Casimir bounds for a Heisenberg magnet in a field on a graph of five sites and seven bonds

Site i has spin sᵢ and spin vector Sᵢ (ħ = 1). Enclose the lowest eigenvalue E₀ of
  H = S₁·S₂ + S₁·S₃ + S₁·S₄ + S₂·S₃ + S₂·S₄ + S₃·S₄ + S₄·S₅ − 3Σᵢ Sᵢᶻ, with all spins 1

Bounds are rounded outwards (lower ones down, upper ones up). Percentages come from the rounded numbers as printed.

Giving each term its own lowest eigenvalue, E₀ ≥ −29. Larger blocks can do better, and the addition of angular momenta solves some of them.

If the spins of two groups of sites add up to p ≥ q, the scalar product of their spin vectors is at least −q(p + 1). Two groups of sites whose spins add up to p and q have, at total spin S, a scalar product of at least [S(S+1) − p(p+1) − q(q+1)]/2. When a block's field μ equals one of its allowed values of S, S(S+1)/2 − μS is least there. Allowing single bonds to take shares of the field, write H as the sum of the left sides in
  2(−S₅ᶻ) ≥ −2
  S₁·S₂ − (S₁ + S₂)ᶻ ≥ (2 − 2·2)/2 − 1 = −2
  S₁·S₃ − (S₁ + S₃)ᶻ ≥ −2
  S₁·S₄ − (S₁ + S₄)ᶻ ≥ −2
  (1/2)[S₂·S₃ − (S₂ + S₃)ᶻ] ≥ (1/2)[(2 − 2·2)/2 − 1] = −1
  (1/2)[S₂·S₃ − 2(S₂ + S₃)ᶻ] ≥ (1/2)[(6 − 2·2)/2 − 4] = −3/2
  (1/2)S₂·S₄ ≥ −(1/2)·1·2 = −1
  (1/2)[S₂·S₄ − (S₂ + S₄)ᶻ] ≥ −1
  (1/2)S₃·S₄ ≥ −1
  (1/2)[S₃·S₄ − (S₃ + S₄)ᶻ] ≥ −1
  S₄·S₅ − (S₄ + S₅)ᶻ ≥ −2
The shared terms add up: −2 − 1 = −3 for S₅ᶻ; −1 − 1 − 1 = −3 for S₁ᶻ; −1 − 1/2 − (1/2)·2 − 1/2 = −3 for S₂ᶻ, S₃ᶻ; −1 − 1/2 − 1/2 − 1 = −3 for S₄ᶻ; 1/2 + 1/2 = 1 for S₂·S₃, S₂·S₄, S₃·S₄. So E₀ ≥ −33/2 = −16.5.

Allowing stars (a site with some of its neighbours), write H as the sum of the left sides in
  −S₅ᶻ ≥ −1
  S₁·S₂ − (S₁ + S₂)ᶻ ≥ −2
  S₁·S₃ − (S₁ + S₃)ᶻ ≥ −2
  (1/3)[S₁·S₄ − (S₁ + S₄)ᶻ] ≥ (1/3)[(2 − 2·2)/2 − 1] = −2/3
  S₂·S₃ − (S₂ + S₃)ᶻ ≥ −2
  (1/3)[S₂·S₄ − (S₂ + S₄)ᶻ] ≥ −2/3
  (1/3)[S₃·S₄ − (S₃ + S₄)ᶻ] ≥ −2/3
  (1/3)[S₄·(S₁ + S₅) − 2(S₁ + S₄ + S₅)ᶻ] ≥ (1/3)[(6 − 2 − 6)/2 − 4] = −5/3
  (1/3)[S₄·(S₂ + S₅) − 2(S₂ + S₄ + S₅)ᶻ] ≥ −5/3
  (1/3)[S₄·(S₃ + S₅) − 2(S₃ + S₄ + S₅)ᶻ] ≥ −5/3
  (1/3)S₄·(S₁ + S₂ + S₃) ≥ −(1/3)·1·4 = −4/3
Here −1 − (1/3)·2 − (1/3)·2 − (1/3)·2 = −3 for S₅ᶻ; −1 − 1 − 1/3 − (1/3)·2 = −3 for S₁ᶻ, S₂ᶻ, S₃ᶻ; 1/3 + 1/3 + 1/3 = 1 for S₁·S₄, S₂·S₄, S₃·S₄, S₄·S₅; −1/3 − 1/3 − 1/3 − (1/3)·2 − (1/3)·2 − (1/3)·2 = −3 for S₄ᶻ. So E₀ ≥ −46/3 ≥ −15.3334.

Over all pairs of a group with total spin S, Σ Sᵢ·Sⱼ = [S(S+1) − Σ sᵢ(sᵢ+1)]/2. Allowing fully connected groups, write H as the sum of the left sides in
  (6/5)(−S₅ᶻ) ≥ −6/5
  (3/10)[S₄·(S₁ + S₅) − 2(S₁ + S₄ + S₅)ᶻ] ≥ (3/10)[(6 − 2 − 6)/2 − 4] = −3/2
  (3/10)[S₄·(S₂ + S₅) − 2(S₂ + S₄ + S₅)ᶻ] ≥ −3/2
  (3/10)[S₄·(S₃ + S₅) − 2(S₃ + S₄ + S₅)ᶻ] ≥ −3/2
  (1/10)S₄·(S₁ + S₂ + S₃ + S₅) ≥ −(1/10)·1·5 = −1/2
  (2/5)[S₁·S₂ + S₁·S₃ + S₂·S₃ − 3(S₁ + S₂ + S₃)ᶻ] ≥ (2/5)[(12 − 3·2)/2 − 9] = −12/5
  (3/5)[S₁·S₂ + S₁·S₃ + S₁·S₄ + S₂·S₃ + S₂·S₄ + S₃·S₄ − 2(S₁ + S₂ + S₃ + S₄)ᶻ] ≥ (3/5)[(6 − 4·2)/2 − 4] = −3
Here −6/5 − (3/10)·2 − (3/10)·2 − (3/10)·2 = −3 for S₅ᶻ; 3/10 + 1/10 + 3/5 = 1 for S₁·S₄, S₂·S₄, S₃·S₄; 3/10 + 3/10 + 3/10 + 1/10 = 1 for S₄·S₅; −(3/10)·2 − (3/10)·2 − (3/10)·2 − (3/5)·2 = −3 for S₄ᶻ; −(3/10)·2 − (2/5)·3 − (3/5)·2 = −3 for S₁ᶻ, S₂ᶻ, S₃ᶻ; 2/5 + 3/5 = 1 for S₁·S₂, S₁·S₃, S₂·S₃. So E₀ ≥ −58/5 = −11.6. Allowing bipartite blocks (two groups with every bond between them) gains nothing.

For an upper bound, take the state with
  S₁ + S₂ + S₃ + S₅ (spin 4) and S₄ coupled to spin 3 up, with scalar product −5 and ⟨S₁ᶻ⟩ = ⟨S₂ᶻ⟩ = ⟨S₃ᶻ⟩ = ⟨S₅ᶻ⟩ = 15/16, ⟨S₄ᶻ⟩ = −3/4
In a group of sites at its largest spin p, Sᵢ acts as sᵢ/p times the group's spin, and an inner bond gives sᵢsⱼ. The moments follow from a rule: if spins p and q are coupled to total spin S with Sᶻ = S, the first has the mean z component [S(S+1) + p(p+1) − q(q+1)]/(2S + 2). This gives ⟨H⟩ = 1 + 1 − 5/4 + 1 − 5/4 − 5/4 − 5/4 − 3·3 = −11.

Hence −11.6 ≤ E₀ ≤ −11, a gap of 5.5% of the trial energy's depth below the spectrum's mean (at 0). Numerically (uncertified) E₀ ≈ −11.0000, so the lower bound has all of the slack.